7 repelling beads joined by 10 springs

Classical beads a to g move in three dimensions. Each of the springs ab, ag, bc, bd, be, bg, cd, ce, de, df has the energy r²/2, and each of the 21 pairs of beads adds 1/r, r being their distance. Springs can cross. Enclose the lowest energy E₀.

Bounds are rounded outwards (lower ones down, upper ones up), the best c down, and energies in other dimensions up. Unless stated otherwise, gaps come from the printed bounds, and shares of the gap are rounded so that they add up.

For any w > 0, 1/r ≥ m(w) − wr²/2 with m = (3/2)w^(1/3), and equality at w = 1/r³. Giving each pair a weight w leaves Σ m(w) plus a quadratic form in the positions, with the matrix Ω = L − L(w), where L is the springs' graph Laplacian and L(w) that of the weights. So Ω ⪰ 0 proves E₀ ≥ Σ m(w).

Equal weights. The degrees are 2, 5, 3, 4, 3, 1, 2, and det(λ − L) = λ(λ − 3)(λ − 4)(λ⁴ − 13λ³ + 53λ² − 71λ + 28). Its lowest nonzero root, 0.7035, must cover the eigenvalue 7w of L(w), so w = 0.1005 and E₀ ≥ 14.64.

Paths. There are 10, 9, 2 pairs at graph distances D = 1, 2, 3. Try w = c/D³. By Cauchy–Schwarz a pair's r² is at most D times the sum of r² along a shortest path, so it loads each spring there by c/D², shared equally among such paths. The loads, divided by c, are
bd df: 1 + 3/4 + 2/9 = 1.9722
ab bg: 1 + 3/4 + 1/9 = 1.8611
bc be: 1 + 2/4 = 1.5
cd de: 1 + 1/4 = 1.25
ag ce: 1
Loads up to 1 keep Ω ⪰ 0, so c ≈ 0.5070. The unrounded c gives m ≈ 1.1961, 0.5981, 0.3987 and E₀ ≥ 18.14. Testing Ω directly allows c = 0.5608, for 18.76.

Free weights. E is convex in the Gram matrix of the beads, so its minimum in 6 dimensions is easy to find, and its unrounded distances give the best w, here rounded down.
pairs | D | r | w | m | r in 3D
ab bg | 1 | 1.264 | 0.495 | 1.18657 | 1.27
ag | 1 | 0.962 | 1.12 | 1.55775 | 0.96
bc be | 1 | 1.130 | 0.692 | 1.32676 | 1.13
bd | 1 | 1.339 | 0.416 | 1.11975 | 1.34
cd de | 1 | 1.049 | 0.866 | 1.42976 | 1.05
ce | 1 | 0.973 | 1.08 | 1.53898 | 0.97
df | 1 | 1.285 | 0.47 | 1.16625 | 1.29
ac ae cg eg | 2 | 2.259 | 0.0867 | 0.66389 | 2.16–2.36
ad dg | 2 | 2.504 | 0.0637 | 0.59906 | 2.51
bf | 2 | 2.579 | 0.0583 | 0.58163 | 2.58
cf ef | 2 | 2.204 | 0.0934 | 0.68057 | 2.20
af fg | 3 | 3.643 | 0.0206 | 0.41119 | 3.64
Ω has the diagonal 0.127, 2.152, 0.095, 1.255, 0.095, 0.244, 0.127, and exact elimination finds only the positive pivots 0.127, 0.148, 0.03, 0.139, 0.001, 0.0006. So E₀ ≥ 19.887. Weights of 14 digits (<0.01 s) give 19.8977, and with the best of 150 descents in 3D,
19.8977 ≤ E₀ ≤ 19.9033.

Relative to the upper bound, the gap is 26% with equal weights, 8.9% with paths, 5.7% with the best c and 0.028% with free weights. The relaxed optimum spans 4 dimensions (numerically), with Σx² = 10.2, 1.56, 0.473, 0.463 along its principal axes. The trial has Σx² = 10.2, 1.57, 0.929. Of the gap, from unrounded values, under 0.1% is the quadratic form Ω, and the tangents lose over 99.9%, led by the row of ac (99.0%). The best energies found in 1D (25.0548) and in 2D (20.0894) obey the same bound.